Searching for the best lower bound from a fixed number of operators: two C–C σ bonds and one lone pair of tert-butyl chloride

tert-butyl chloride (C₄H₉Cl, SMILES CC(C)(C)Cl, with its heavy atoms numbered from the left). Bond lengths in Å: C2–C3, C2–C4 1.52. We keep 6 electrons in 5 delocalized RHF/6-31G orbitals, named by their main parts, and freeze the other 44. Filled in the mean field: 1 = σ(C2–C3) + σ(C2–C4), 2 = σ(C2–C3) − σ(C2–C4), 3 = p(Cl). Empty: 4 = σ*(C2–C3) + σ*(C2–C4), 5 = σ*(C2–C3) − σ*(C2–C4).

Let a_p and b_p remove an up and a down electron from orbital p, and E_pq = a_p†a_q + b_p†b_q. Then H = Σ h_pq E_pq + ½ Σ (pq|rs) (E_pq E_rs − δ_qr E_ps) is defined by these rounded integrals, with h_pq = h_qp and (pq|rs) = (qp|rs) = (rs|pq). Any others are set to zero. That can drop small repulsion integrals, apart from their mean field, which we add to h. With that and the rounding, this H is only a model of the active space. Energies are in millihartree.
h11 = −2850, h22 = −2557, h33 = −1909, h44 = −1780, h55 = −1746, h12 = −2, h13 = 30, h14 = −286, h15 = −5, h23 = −58, h25 = −212, h34 = 6, h35 = −14
(11|11) = 598, (11|22) = 526, (11|33) = 241, (11|44) = 553, (11|55) = 505, (22|22) = 519, (22|33) = 248, (22|44) = 494, (22|55) = 509, (33|33) = 511, (33|44) = 231, (33|55) = 244, (44|44) = 544, (44|55) = 495, (55|55) = 533
(12|12) = 140, (13|13) = 7, (14|14) = 115, (15|15) = 48, (23|23) = 12, (24|24) = 63, (25|25) = 113, (34|34) = 3, (35|35) = 3, (45|45) = 104
(11|12) = 2, (11|13) = −24, (11|14) = 94, (11|23) = 40, (11|25) = 37, (11|35) = −2, (22|12) = 7, (22|13) = −18, (22|14) = 47, (22|23) = 36, (22|24) = −3, (22|25) = 49, (22|34) = 3, (22|45) = 4, (33|12) = −8, (33|13) = 19, (33|14) = 21, (33|15) = 2, (33|23) = −37, (33|24) = 3, (33|25) = 29, (33|34) = −11, (33|35) = 13, (33|45) = −4, (44|13) = −23, (44|14) = 76, (44|15) = 2, (44|23) = 37, (44|24) = 2, (44|25) = 23, (44|34) = 3, (44|35) = −4, (44|45) = −3, (55|12) = 6, (55|13) = −17, (55|14) = 54, (55|23) = 35, (55|24) = −4, (55|25) = 72, (55|34) = 3, (55|35) = 2, (55|45) = 3
(12|13) = 20, (12|15) = −28, (12|23) = −10, (12|24) = −53, (12|25) = −2, (12|34) = −9, (12|35) = 4, (12|45) = 109, (13|14) = −3, (13|15) = −5, (13|23) = −7, (13|24) = −9, (13|34) = −2, (13|35) = 2, (13|45) = 17, (14|23) = 2, (14|25) = 83, (14|34) = −8, (14|35) = 12, (15|23) = 3, (15|24) = 51, (15|25) = 3, (15|34) = 8, (15|35) = −4, (15|45) = −37, (23|24) = 5, (23|34) = 3, (23|35) = −3, (23|45) = −9, (24|34) = 10, (24|35) = −5, (24|45) = −57, (25|34) = −6, (25|35) = 15, (25|45) = −3, (34|35) = −2, (34|45) = −10, (35|45) = 4

E₀ is the lowest energy of this finite-basis H for 6 electrons with total spin 0. ⟨H⟩ is linear in the moments γ_pq = ⟨E_pq⟩ and Γ(pq|rs) = ⟨E_pq E_rs⟩ − δ_qr γ_ps, the spin-free one- and two-electron reduced density matrices (RDMs). As H is real, we can take the state to be real, with γ_pq = γ_qp and Γ(pq|rs) = Γ(rs|pq) = Γ(qp|sr). Minimizing ⟨H⟩ over all values of the moments that meet a chosen set of necessary conditions is a semidefinite program, and gives a lower bound (the variational 2-RDM method, or bootstrap).

Our operators are the excitations E_pq, the triplet excitations M_pq = √6 b_p†a_q, the singlet pairs S_pq = b_q a_p + b_p a_q, the triplet pairs T_pq = √6 a_q a_p, the hole pairs S† and T†, and c_p = √2 a_p and c†. The square roots only clear fractions. Averaging a state over all directions of its spin leaves γ and Γ unchanged, so we always do so, for trial states too. Then γ and Γ determine the averages of our operators' products, through ⟨a_p†a_q⟩ = γ_pq/2, ⟨a_p†b_r†b_s a_q⟩ = [2Γ(pq|rs) + Γ(ps|rq)]/6 and ⟨a_p†a_r†a_s a_q⟩ = [Γ(pq|rs) − Γ(ps|rq)]/6, and the same with a and b exchanged.

The N-representability conditions that we impose are:
- Sum rules, two for the number of electrons and one for the total spin: Σ γ_pp = 6, Σ_r Γ(pq|rr) = 5γ_pq and Σ_r Γ(pr|rq) = −γ_pq.
- The square O†O has ⟨O†O⟩ ≥ 0 for every real combination O of the operators in a chosen basis, so that their moment matrix ⟨A†B⟩ is positive semidefinite. It has a block for each type of operator, and the constant 1 counts as type E. Complete blocks give the P (S, T), Q (S†, T†) and G (E, M) conditions.

For a cubic operator O, the three-body terms cancel in the anticommutator {O†, O} = O†O + OO†, which we take as its square. So ⟨{O†, O}⟩ ≥ 0 is one more condition on the same moments (Erdahl). Cubic operators in the basis get blocks of their own, with entries ⟨{A†, B}⟩. The blocks Ec and Ma hold the products E_pq c_r (spin 1/2) and M_pq a_r (spin 3/2), and if complete they give the T2 condition. Sc and Ta hold S_pq c_r (spin 1/2) and T_pq a_r (spin 3/2), and give T1. Not all are independent, as S_pq c_r + S_qr c_p + S_rp c_q = 0.

This H is small enough to diagonalize, so we do that first. To make a trial state, we take the main kets of the exact lowest state, and optimize and round their amplitudes. This trial state, which we don't normalize, gives an upper bound. In its kets, pq creates the singlet pair a_p†b_q† + a_q†b_p†, and pp creates a_p†b_p†.
ψ = 1000|11 22 33⟩ − 65|11 33 55⟩ − 55|22 33 44⟩ − 37|11 33 44⟩ + 33|12 33 45⟩ − 22|22 33 55⟩ − 11|14 25 33⟩ + 10|11 23 55⟩ + 8|33 44 55⟩ + 7|11 23 44⟩ + 6|13 22 45⟩ − 5|13 22 44⟩ − 4|11 23 45⟩ − 2|11 22 44⟩ − 2|11 22 55⟩ − 2|13 22 55⟩ + |11 22 45⟩ + |12 33 55⟩ − |14 22 35⟩ + |14 33 55⟩ − |23 44 55⟩
Its energy is U ≈ −9291.127, and its correlation energy, counted from its first ket, is 29. The orbitals hold 1.99, 1.98, 2.00, 0.02 and 0.02 electrons, each rounded separately. By the gap we mean U minus the lower bound, and by a gain or loss a rise or fall of the lower bound. We also use E₀ to judge our progress and decide when to stop.

We start with every linear and quadratic operator in the basis. The bound is then −9291.944.

We may add 15 operators, and want the smallest gap. We first choose them greedily. At each step we look for single operators or small groups that would rule out the current minimizer, and shortlist them, mainly by cheap estimates that use ψ. We try each candidate by solving again, and keep the one that raises the bound most per operator. Those that we show or work through are picked afterwards: the winner, and a sample that favours large gains and violations. Choices are made before rounding, and ties or very near ties are broken arbitrarily. Gains, losses and computed bounds follow from the rounded gaps, so a very small gain or loss shows as zero. Moments, matrix entries, weights and other diagnostics are each rounded from unrounded values, so they can disagree in the last digits, or show as zero when small. Numbers are computed in floating point unless they are called proved. Proved bounds are rounded outwards, and the windows between them come from the printed numbers, as do percentages. By the minimizer we mean the optimal moments, taken near their analytic centre if they aren't unique.

In tables, O combines the new operators, and perhaps some already in the basis, so that its square has a negative average at the minimizer.

Steps 1 to 10, showing only what we keep:
step | gap | add | O | ⟨{O†, O}⟩ | in ψ | gain
1 | 0.817 | M42a5, M51a5, M52a4 | M51a5 + M52a4 + 0.7 M42a5 | −0.0084 | 0.00077 | 0.483
2 | 0.334 | M53a4 | M51a5 + 0.7 M52a4 + 0.2 M53a4 | −0.00061 | 0.00057 | 0.058
3 | 0.276 | M53a5 | M51a5 + 0.7 M52a4 + 0.1 M53a4 − 0.1 M53a5 | −0.00022 | 0.00025 | 0.026
4 | 0.250 | M24a5 | M42a5 − 0.5 M51a5 − 0.1 M53a4 − 0.015 M24a5 | −0.00049 | 0.00042 | 0.024
5 | 0.226 | M21a5 | M52a4 + 0.9 M42a5 + 0.9 M51a5 − 0.1 M21a5 | −0.00031 | 0.0013 | 0.019
6 | 0.207 | M54a5 | M54a5 + 0.2 M21a5 | −0.00039 | 0.000057 | 0.011
7 | 0.196 | M43a5 | M42a5 + 0.34 M52a4 + 0.1 M43a5 − 0.01 M24a5 | −0.00025 | 0.00038 | 0.013
8 | 0.183 | M41a4 | M41a4 − 0.54 M52a4 − 0.1 M53a4 + 0.1 M53a5 | −0.00029 | 0.00016 | 0.011
9 | 0.172 | M22a4 | M41a4 + 0.9 M54a5 + 0.7 M22a4 + 0.7 M51a5 + 0.65 M21a5 | −0.00066 | 0.00069 | 0.010
10 | 0.162 | M23a4 | M41a4 + M54a5 + 0.9 M22a4 + 0.8 M21a5 + 0.7 M51a5 + 0.2 M23a4 | −0.00039 | 0.00072 | 0.009

The dual solution is a certificate: it writes ⟨H⟩ as the bound plus nonnegative terms, such as weighted squares. A term's slack is its value in ψ, so the slacks add up to the gap and show where the bound, or ψ, falls short. In a tight certificate, an operator's square can therefore have a large weight only if the operator nearly annihilates ψ. A certificate's split into squares isn't unique, so squares that we quote in different places can come from different splits. If a square averages to −v at the minimizer, forcing it up to zero should raise the bound by about kv²/2, where k is its stiffness. A new operator often gains more than that, since it allows other squares too. One extra solve gives the stiffness of every square: 1/k = gᵀ(∇²Φ)⁻¹g, where g is the gradient of that average with respect to the independent moments, and Φ = −μ Σ log det is the interior-point solver's barrier, summed over the blocks and scalar inequalities, at the central path's point with μ = gap/200.

Step 11. The gap is 0.153. We try 39 candidates, and show 10.
Slack in each block or other part of the certificate, leaving out any that rounds to zero: E 0.077, M 0.006, S 0.010, S† 0.008, T† 0.021, Ma 0.031.
Terms with most slack, taking at most one from each block: the square of E24 + 0.77 E15 − 0.18 E54 − 0.16 E21 + … with weight 219 has 0.034; the square of T14† + 0.78 T25† + 0.03 T35† − 0.03 T34† + … with weight 95 has 0.021.
add | lowest eigenvector of the enlarged matrix | eigenvalue −v | eigenvector's square in ψ | k | kv²/2 | gain
M11a4 | 0.6 M54a5 − 0.6 M42a5 − 0.4 M41a4 + 0.2 M11a4 + … | −0.000014 | 0.000083 | 760000 | <0.001 | 0.000
M51a2 | 0.6 M54a5 + 0.5 M21a5 + 0.5 M22a4 − 0.007 M51a2 + … | −0.00010 | 0.00011 | 2500000 | 0.013 | 0.009
M12a5 | 0.5 M54a5 − 0.5 M51a5 − 0.5 M52a4 − 0.3 M12a5 + … | −0.00019 | 0.00014 | 260000 | 0.005 | 0.009
M22a5, M44a5 | 0.7 M44a5 − 0.4 M52a4 − 0.3 M42a5 − 0.3 M54a5 + … | −0.00044 | 0.000075 | 9900 | 0.001 | 0.004
M31a2 | 0.8 M42a5 − 0.3 M51a5 + 0.2 M54a5 + 0.2 M31a2 + … | −0.000047 | 0.000063 | 1300000 | 0.001 | 0.003
M34a5 | 0.9 M42a5 − 0.3 M51a5 + 0.2 M41a4 − 0.004 M34a5 + … | −0.000095 | 0.000036 | 1400000 | 0.006 | 0.008
M41a5 | 0.8 M42a5 + 0.5 M52a4 − 0.2 M54a5 + 0.05 M41a5 + … | −0.00010 | 0.00012 | 720000 | 0.004 | 0.006
M52a5 | 0.8 M42a5 + 0.5 M52a4 − 0.2 M41a4 + 0.08 M52a5 + … | −0.000079 | 0.00010 | 750000 | 0.002 | 0.005
S24c5, S25c4, S55c1 | 0.7 S24c5 − 0.7 S25c4 + 0.2 S55c1 | −0.00024 | 0.000065 | 170000 | 0.005 | 0.005
S25c4, S45c2 | 0.8 S25c4 + 0.6 S45c2 | −0.000058 | 0.000034 | 1300000 | 0.002 | 0.002
We keep M51a2.

Step 12. The gap is 0.144. We try 38 candidates, and show 8.
The minimizer has Γ(11|44) = 0.0120 (0.0124 in ψ). For A = S15c4 and B = S14c5,
⟨{A†, A}⟩ = 4 − 2γ11 − 2γ44 − 2γ55 + Γ(11|44) + 2Γ(11|55) + 2Γ(15|51) + Γ(44|55) = 0.00207
⟨{A†, B}⟩ = −2 + γ11 + γ44 + γ55 − Γ(11|44) − Γ(11|55) − Γ(14|41) − Γ(15|51) + Γ(45|54) = 0.00506, ⟨{B†, B}⟩ = 4 − 2γ11 − 2γ44 − 2γ55 + 2Γ(11|44) + Γ(11|55) + 2Γ(14|41) + Γ(44|55) = 0.01171
So O = A − 0.4B has ⟨{O†, O}⟩ = −0.00010, against 0.000043 in ψ.
Adding S14c5 and S15c4 would give the enlarged matrix the lowest eigenvalue −0.00010, whose eigenvector's square has stiffness 180000, which suggests a gain of 0.001. They gain 0.002, though neither helps alone.
Other candidates:
add | eigenvector | −v | in ψ | k | kv²/2 | gain
M12a5 | 0.6 M51a5 + 0.5 M12a5 + 0.5 M52a4 + 0.3 M21a5 + … | −0.00037 | 0.00019 | 88000 | 0.006 | 0.009
M22a5, M44a5 | 0.7 M44a5 − 0.4 M52a4 − 0.4 M42a5 − 0.2 M54a5 + … | −0.00042 | 0.000068 | 8500 | 0.001 | 0.004
M32a4 | 0.6 M41a4 + 0.5 M42a5 − 0.4 M54a5 + 0.03 M32a4 + … | −0.000016 | 0.000038 | 1700000 | <0.001 | 0.001
M33a4 | 0.5 M22a4 + 0.5 M42a5 + 0.3 M21a5 + 0.2 M33a4 + … | −0.000022 | 0.000048 | 1500000 | <0.001 | 0.001
M34a5 | 0.9 M42a5 − 0.3 M51a5 + 0.2 M41a4 − 0.004 M34a5 + … | −0.00010 | 0.000028 | 1300000 | 0.007 | 0.011
M41a2 | 0.9 M42a5 + 0.3 M41a4 − 0.2 M54a5 + 0.002 M41a2 + … | −0.000019 | 0.00010 | 4100000 | 0.001 | 0.002
S14c5, S45c1 | 0.8 S14c5 + 0.6 S45c1 | −0.000038 | 0.000015 | 1200000 | 0.001 | 0.002
We keep M34a5.

Step 13. The gap is 0.133. We try 33 candidates, and show 6.
add | eigenvector | −v | in ψ | k | kv²/2 | gain
M12a5 | 0.5 M51a5 + 0.5 M12a5 + 0.5 M52a4 + 0.3 M21a5 + … | −0.00036 | 0.00019 | 92000 | 0.006 | 0.009
M22a5 | 0.7 M54a5 + 0.5 M21a5 + 0.4 M22a4 + 0.05 M22a5 + … | −0.000025 | 0.000089 | 3000000 | 0.001 | 0.002
M33a4 | 0.6 M22a4 + 0.5 M42a5 + 0.5 M21a5 + 0.2 M33a4 + … | −0.000029 | 0.000051 | 2000000 | 0.001 | 0.002
M44a5 | 0.7 M42a5 + 0.6 M52a4 − 0.3 M44a5 + 0.2 M51a5 + … | −0.00012 | 0.00016 | 28000 | <0.001 | 0.001
M51a4 | 0.7 M42a5 + 0.5 M52a4 − 0.3 M54a5 − 0.1 M51a4 + … | −0.00010 | 0.000090 | 550000 | 0.003 | 0.007
M52a3 | 0.5 M54a5 + 0.5 M21a5 + 0.5 M22a4 + 0.004 M52a3 + … | −0.000061 | 0.000083 | 2500000 | 0.005 | 0.006
We keep M12a5. Since M12a5 puts an electron into the nearly full orbital 1, and its adjoint puts an electron into the nearly full orbital 2, both nearly annihilate ψ, and its square averages to only 0.012 there. The new certificate has M12a5 in the square of M52a4 + 0.85 M51a5 + 0.76 M42a5 + 0.25 M12a5 + …, with weight 45, and its cross terms with M12a5 supply −66 of the coefficient −74 of Γ(15|45) in ⟨H⟩.

With 15 operators added, the bound is −9291.251 and the gap is 0.124.

Later choices can make earlier ones redundant, so we next try swaps. We take out each of the added operators in turn, try up to 20 likely others in its place, and list the best of them. For up to seven rounds we make the best swap, unless it gains very little. After the first round, a table may show only the best swap and a random sample of the others.

Swap 1. The gap is 0.124.
take out | gap without it | put in | gap then
M12a5 | 0.133 | M43a4 | 0.126
M21a5 | 0.159 | M14a5 | 0.150
M22a4 | 0.152 | M33a4 | 0.134
M23a4 | 0.144 | M14a5 | 0.135
M24a5 | 0.159 | M11a4 | 0.145
M34a5 | 0.135 | M42a4 | 0.128
M41a4 | 0.171 | M11a4 | 0.160
M42a5 | 0.202 | M33a5 | 0.169
M43a5 | 0.162 | M33a5 | 0.149
M51a2 | 0.136 | M14a5 | 0.128
M51a5 | 0.150 | M23a5 | 0.135
M52a4 | 0.192 | M23a5 | 0.157
M53a4 | 0.151 | M33a5 | 0.139
M53a5 | 0.157 | M43a4 | 0.119
M54a5 | 0.153 | M11a4 | 0.137
Without M53a5, the minimizer has Γ(12|54) = −0.01879 (−0.01852 in ψ; coefficient 218 in ⟨H⟩, counting every term with this moment). For A = M41a4, B = M52a4, C = M43a4 and D = M53a4,
⟨{A†, A}⟩ = 3γ44 − Γ(11|44) − 2Γ(14|41) − 3Γ(44|44) = 0.013633
⟨{A†, B}⟩ = −2Γ(12|54) − Γ(14|52) = 0.024478, ⟨{B†, B}⟩ = 3γ55 + Γ(22|44) − 2Γ(22|55) − Γ(24|42) − Γ(25|52) − 2Γ(44|55) − Γ(45|54) = 0.04526
⟨{A†, C}⟩ = −Γ(13|44) − 2Γ(14|43) = 0.00063, ⟨{B†, C}⟩ = −2Γ(23|45) − Γ(25|43) = −0.00283, ⟨{C†, C}⟩ = 3γ44 − Γ(33|44) − 2Γ(34|43) − 3Γ(44|44) = 0.0188
⟨{A†, D}⟩ = −2Γ(13|54) − Γ(14|53) = 0.00396, ⟨{B†, D}⟩ = Γ(23|44) − 2Γ(23|55) − Γ(24|43) − Γ(25|53) = 0.00241, ⟨{C†, D}⟩ = 3γ45 − 2Γ(33|45) − Γ(34|53) − 3Γ(44|45) = 0.0005, ⟨{D†, D}⟩ = 3γ55 + Γ(33|44) − 2Γ(33|55) − Γ(34|43) − Γ(35|53) − 2Γ(44|55) − Γ(45|54) = 0.0276
So O = A − 0.54B − 0.1C − 0.1D has ⟨{O†, O}⟩ = −0.000095, against 0.00014 in ψ.
We swap M53a5 for M43a4.

Swap 2. The gap is 0.119.
take out | gap without it | put in | gap then
M12a5 | 0.126 | M14a5 | 0.118
M21a5 | 0.159 | M14a5 | 0.149
M22a4 | 0.154 | M33a4 | 0.133
M23a4 | 0.139 | M14a5 | 0.129
M24a5 | 0.158 | M11a4 | 0.145
M34a5 | 0.131 | M42a4 | 0.123
M41a4 | 0.174 | M11a4 | 0.164
M42a5 | 0.202 | M33a5 | 0.169
M43a4 | 0.157 | M53a5 | 0.124
M43a5 | 0.162 | M33a5 | 0.148
M51a2 | 0.130 | M14a5 | 0.120
M51a5 | 0.142 | M23a5 | 0.130
M52a4 | 0.190 | M23a5 | 0.156
M53a4 | 0.143 | M33a5 | 0.133
M54a5 | 0.152 | M11a4 | 0.136
These swaps would gain very little, if anything, so we stop.

A greedy search favours the blocks that it has already opened. So for each block that lacks more than 5 operators at the start, we also try filling it first, and using the others only once it stops gaining. In both stages we undo any last steps that gain little per operator. These are the operators picked, with the gap after each:
Block Ec first: E12c5, E14c1, E24c2 and E25c1 → 0.570; E44c4, E45c5 and E55c4 → 0.354; E21c5 → 0.269; E54c5 → 0.243; E51c2 → 0.229; E24c3 → 0.212; E15c2 → 0.200; E11c1 → 0.192; E22c4 → 0.185; E41c1 → 0.178.
Block Ma first: we end with the same operators as the greedy search.
Block Sc first: S25c4, S44c1, S45c2 and S55c1 → 0.294; S45c3 → 0.235; S25c1 → 0.220; S22c1 → 0.205; S55c3 → 0.179; S44c3 → 0.165; S23c1 → 0.154; S12c5 and S22c4 → 0.129; S11c2 → 0.121; S14c5 and S45c1 → 0.110.
Block Ta first: we find no operator or small group in it that is worth adding.
We also try a beam search, with a tighter shortlist. It extends each basis by only its most promising candidates, and keeps the best four such bases of each size, counting those with equal gaps as one. It picks these, with the gap after each: M41a5 and M42a4 → 0.560; M51a4 → 0.357; M43a4 → 0.282; M14a5 → 0.253; M43a5 → 0.230; M22a5 → 0.212; M11a4 and M54a5 → 0.177; M13a5 → 0.168; M53a4 → 0.157; M52a5 → 0.144; M41a4 and M52a4 → 0.128; M21a4 → 0.124.

We can also work downwards, by completing blocks and then repeatedly dropping the new operators that the certificate needs least, until few enough are left:
blocks completed | new operators | gap with them all | left after pruning | gap
Ec | 125 | 0.022 | E14c1, E15c2, E21c5, E22c4, E24c2, E25c1, E33c4, E41c1, E42c2, E43c2, E51c2, E52c1, E53c1, E54c5, E55c4 | 0.214
Ma | 50 | 0.049 | M11a4, M11a5, M12a4, M12a5, M13a5, M21a4, M21a5, M22a5, M31a5, M32a5, M41a3, M42a4, M51a2, M52a3, M54a5 | 0.139
Sc | 50 | 0.050 | S11c4, S11c5, S22c4, S22c5, S24c1, S25c1, S25c3, S34c1, S35c1, S35c2, S44c1, S44c5, S55c1, S55c2, S55c4 | 0.252

The best choice that we kept is S11c2, S12c5, S14c5, S22c1, S22c4, S23c1, S25c1, S25c4, S44c1, S44c3, S45c1, S45c2, S45c3, S55c1 and S55c3, with a gap of 0.110 against the greedy 0.124. It has 0 operators in common with the greedy choice.

Completing every cubic block would leave a gap of 0.022.

The sum-of-squares certificate for the conditions that we chose, rounded to rational numbers and verified in exact arithmetic, proves E₀ ≥ −9291.237. These are some of its main squares:
weight | operator | slack
304 | E14 + 0.69 E25 + 0.11 E55 − 0.38 + … | 0.028
68 | M25 + 0.94 M14 + 0.21 M35 + 0.12 M31 + … | 0.005
264 | S45c2 + 0.44 S55c1 + 0.3 S25c4 + 0.29 S44c1 + … | 0.005
153 | S25c4 − 0.42 S55c1 − 0.18 S44c1 − 0.08 S45c3 + … | 0.003
95 | S44c1 − 0.38 S55c1 − 0.1 S44c3 − 0.07 S14c5 + … | 0.003
85 | S14c5 + 0.71 S45c1 − 0.12 S25c1 − 0.07 S12c5 + … | 0.003
Since S14c5 takes an electron from the nearly empty orbital 4, and its adjoint puts an electron into the nearly full orbital 1, both nearly annihilate ψ, and its square averages to only 0.012 there.

With the trial state, we have proved −9291.237 ≤ E₀ ≤ −9291.126, a window of 0.111, or 0.38% of ψ's correlation energy. Our earlier diagonalization gave E₀ ≈ −9291.149, so the lower bound is off by 0.088 and the upper by 0.023.